O(5) quantum rotors on the plane of coupled ladders

Each site of the infinite plane of coupled ladders (a square lattice whose horizontal bonds are, column by column, rungs and links) has a unit vector n with 5 components, whose squared angular momentum L² has levels l(l + 3). A site has 2 leg bonds, 1 rung bond and 1 link bond.
H = ½ Σ L_i² − (2/3) Σ_leg n_i·n_j − (4/3) Σ_rung n_i·n_j − (1/3) Σ_link n_i·n_j.
Bound the ground-state energy per site, e.

Bounds are rounded outwards (lower ones down, upper ones up). Gaps come from the printed bounds.

Write the coupling as −(3/2)n·γn, where the matrix γ has 2/9 on leg bonds, 4/9 on rung bonds and 1/9 on link bonds. Then −1 ≤ γ ≤ 1, and dropping L² gives e ≥ −3/2. Next give each bond the share |γ_ij| of its ends' kinetic energy. Its ground state is rotation invariant, and there it is |γ_ij| times the pendulum L² − 3 cos θ, with cos θ = n_i·n_j, which is tridiagonal on the zonal harmonics C_l, since cos θ C_l = ((l + 3)C_(l+1) + l C_(l−1))/(2l + 3). Its off-diagonal entries are negative, so putting any positive numbers in place of the C_l bounds it by the least ratio of a row's value to its C_l. Successive ratios C_l/C_(l−1) = 0.142, 0.0833, 0.0609, 1, 1, … give at least −0.4261. The shares add up to ½ per site, so e ≥ −0.214.

Completing a square gives L_i² ≥ div F_i − F_i² for any tangent field F_i. For a matrix B = b(γ), let F_i be the part of (Bn)_i tangent to the sphere, and s = n_i·(Bn)_i. Then L_i² ≥ 4(B_ii − s) + s² − (Bn)_i², and s² − 4s ≥ −4. What is left of H is a quadratic form in unit vectors, which its extreme eigenvalue bounds, so
e ≥ 2 tr b − 2 − ½ max(b² + 3γ),
with the trace taken per site and the maximum over −1 ≤ γ ≤ 1. Closed walks, with steps u = 2/9, v = 4/9 and w = 1/9, give tr γ² = 2u² + v² + w² = 25/81 and tr γ⁴ = 6u⁴ + 12u²v² + 12u²w² + v⁴ + 4v²w² + w⁴ = 137/729, while tr γ = tr γ³ = 0.
b = 2.209 − 0.679γ has tr b = 2.209 and b² + 3γ = 4.879681 + 0.000178γ + 0.461041γ² ≤ 5.3409, so e ≥ −0.253.
b = 2.172 − 0.716γ − 0.138γ² has tr b ≈ 2.12941 and b² + 3γ = 4.717584 − 0.110304γ − 0.086816γ² + 0.197616γ³ + 0.019044γ⁴ ≤ 4.7378, so e ≥ −0.111.
b = 2.145 − 0.699γ − 0.134γ² − 0.047γ³ has tr b ≈ 2.10364 and b² + 3γ = 4.601025 + 0.00129γ − 0.086259γ² − 0.014298γ³ + 0.083662γ⁴ + 0.012596γ⁵ + 0.002209γ⁶ ≤ 4.6011, so e ≥ −0.094.
The spherical model's b = √(4.53 − 3γ) has tr b ≥ 2.0887 by Gauss quadrature, so e ≥ −0.088.

From above, independent rotors with |ψ|² = exp(κ cos θ) have ⟨cos θ⟩ = m(κ) = I_(5/2)(κ)/I_(3/2)(κ) and energy ½κm − (3/2)m². No κ that was tried goes below 0. Let h = 3γn. The Jastrow state |ψ|² = exp(½β Σ n·h) has, by parts, the energy (½β − ½)⟨n·h⟩. Take β = 0.48. Given the neighbours, n·h has the mean |h|m(β|h|). As m(x)/x falls, |h| ≤ 3, and ⟨h²⟩ ≥ 25/9 by Griffiths' inequality, ⟨n·h⟩ ≥ (25/27)m(1.44) ≥ 0.2521, and e ≤ −0.065. If |ψ|² is the distribution of the directions of correlated Gaussian vectors, the bound is only −0.057.

The table collects the lower bounds, by the degree of b. Gaps to −0.065 are relative to the best trial state's |e|, 0.065.
method | e ≥ | gap | seconds
single bonds | −0.214 | 229% | –
degree 1 | −0.253 | 289% | 0.005
degree 2 | −0.111 | 71% | 0.01
degree 3 | −0.094 | 45% | 0.01
degree 5 | −0.088 | 35% | 0.01
degree 8 | −0.088 | 35% | 0.02
square root | −0.088 | 35% | 0.2
So −0.088 ≤ e ≤ −0.065. Second-order perturbation theory gives −(4/9 + 1/2 × 16/9 + 1/2 × 1/9)/20 ≈ −0.069, which isn't excluded. Spin waves give −3/2 + 2 × 1.640 ≈ 1.78, above a trial state.

With N components, the coupling scaled as N(N − 1), and the better lower bound's gap relative to the size of the upper bound:
N | factor | e ≥ (bonds) | e ≥ (square root) | e ≤ | state | gap
2 | 0.1 | −0.0218 | −0.0142 | −0.0066 | Jastrow | 115%
3 | 0.3 | −0.0649 | −0.0317 | −0.0198 | Jastrow | 60%
9 | 3.6 | −0.762 | −0.284 | −0.234 | Jastrow | 21%
16 | 12 | −2.545 | −0.895 | −0.787 | Gaussian | 14%
32 | 49.6 | −10.423 | −3.577 | −3.357 | Gaussian | 6.6%